Diamagnetism and the Landau bound combined

(a) A particle in the plane has H = Π² + V, where Π = p − A and ħ = 2m = 1. The field curl A is B = 6r², and V = 4r² + r. Enclose its lowest energy E₀ over all angular momenta.
(b) As in (a), with B = 8r².

Bounds are rounded outwards (lower ones down, upper ones up). Gaps and percentages come from the rounded numbers as printed.

(a) As [Π₁, Π₂] = iB, Π² − B is a square. By the diamagnetic inequality also Π² ≥ div W − W² for any radial field W, with div W = W′ + W/r. Mixing them in shares θ and 1 − θ gives H ≥ U = V + θB + (1 − θ)(div W − W²).

θ = 1 has U = 10r² + r, and so E₀ ≥ 0.

θ = 0 with W = 2r + 1/6 has
  U = 4r² + r + (−4r² − 2r/3 + 143/36 + 1/(6r)) = r/3 + 143/36 + 1/(6r)
  r(U − 53/12) = r²/3 − 4r/9 + 1/6 = (1/3)(r − 2/3)² + 1/54 ≥ 0
so E₀ ≥ 53/12 > 4.41.

θ = 1/4 with W = 8r/3 + 1/6 has
  U = 4r² + r + (1/4)·6r² + (3/4)(−64r²/9 − 8r/9 + 191/36 + 1/(6r)) = r²/6 + r/3 + 191/48 + 1/(8r)
  r(U − 71/16) = r³/6 + r²/3 − 11r/24 + 1/8 = (r − 1/2)²(r/6 + 1/2) ≥ 0
so E₀ ≥ 71/16 > 4.43.

Upper bound. Take A azimuthal, of size 3r³/2. Radial states see the potential 9r⁶/4 + 4r² + r. The state ψ = e^(−a²r²/2) has ⟨rⁿ⁺²⟩/⟨rⁿ⟩ = (n + 2)/(2a²) and ⟨r⟩ = √π/(2a), and kinetic energy a². So ⟨H⟩ = a² + 27/(2a⁶) + 4/a² + √π/(2a), which has a minimum near a = 1.74, and a = 9/5 gives E₀ ≤ 81/25 + 15625/39366 + 100/81 + 5√π/18 < 5.37.

So 4.43 ≤ E₀ ≤ 5.37, a gap of 28% of ⟨Π²⟩ (3.40). Numerically (uncertified) E₀ ≈ 5.294. On the same scale the lower bounds 0.00, 4.41 and 4.43 miss it by 156%, 26% and 25%, and the upper by 2.2%.

(b) θ = 1 has U = 12r² + r, and so E₀ ≥ 0.

θ = 0 with W = 2r + 1/6 has
  U = 4r² + r + (−4r² − 2r/3 + 143/36 + 1/(6r)) = r/3 + 143/36 + 1/(6r)
  r(U − 22/5) = r²/3 − 77r/180 + 1/6 = (1/3)(r − 2/3)² + r/60 + 1/54 ≥ 0
so E₀ ≥ 22/5 = 4.4.

θ = 1/4 with W = 11r/4 + 1/8 has
  U = 4r² + r + (1/4)·8r² + (3/4)(−121r²/16 − 11r/16 + 351/64 + 1/(8r)) = 21r²/64 + 31r/64 + 1053/256 + 3/(32r)
  r(U − 9/2) = 21r³/64 + 31r²/64 − 99r/256 + 3/32 = (r − 1/3)²(21r/64 + 45/64) + 35r/768 + 1/64 ≥ 0
so E₀ ≥ 9/2 = 4.5.

Upper bound. Take A azimuthal, of size 2r³. Radial states see the potential 4r⁶ + 4r² + r. The state ψ = e^(−a²r²/2) has ⟨rⁿ⁺²⟩/⟨rⁿ⟩ = (n + 2)/(2a²) and ⟨r⟩ = √π/(2a), and kinetic energy a². So ⟨H⟩ = a² + 24/a⁶ + 4/a² + √π/(2a), which has a minimum near a = 1.83, and a = 7/4 gives E₀ ≤ 49/16 + 98304/117649 + 64/49 + 2√π/7 < 5.72.

So 4.50 ≤ E₀ ≤ 5.72, a gap of 32% of ⟨Π²⟩ (3.84). Numerically (uncertified) E₀ ≈ 5.588. On the same scale the lower bounds 0.00, 4.40 and 4.50 miss it by 146%, 31% and 28%, and the upper by 3.4%.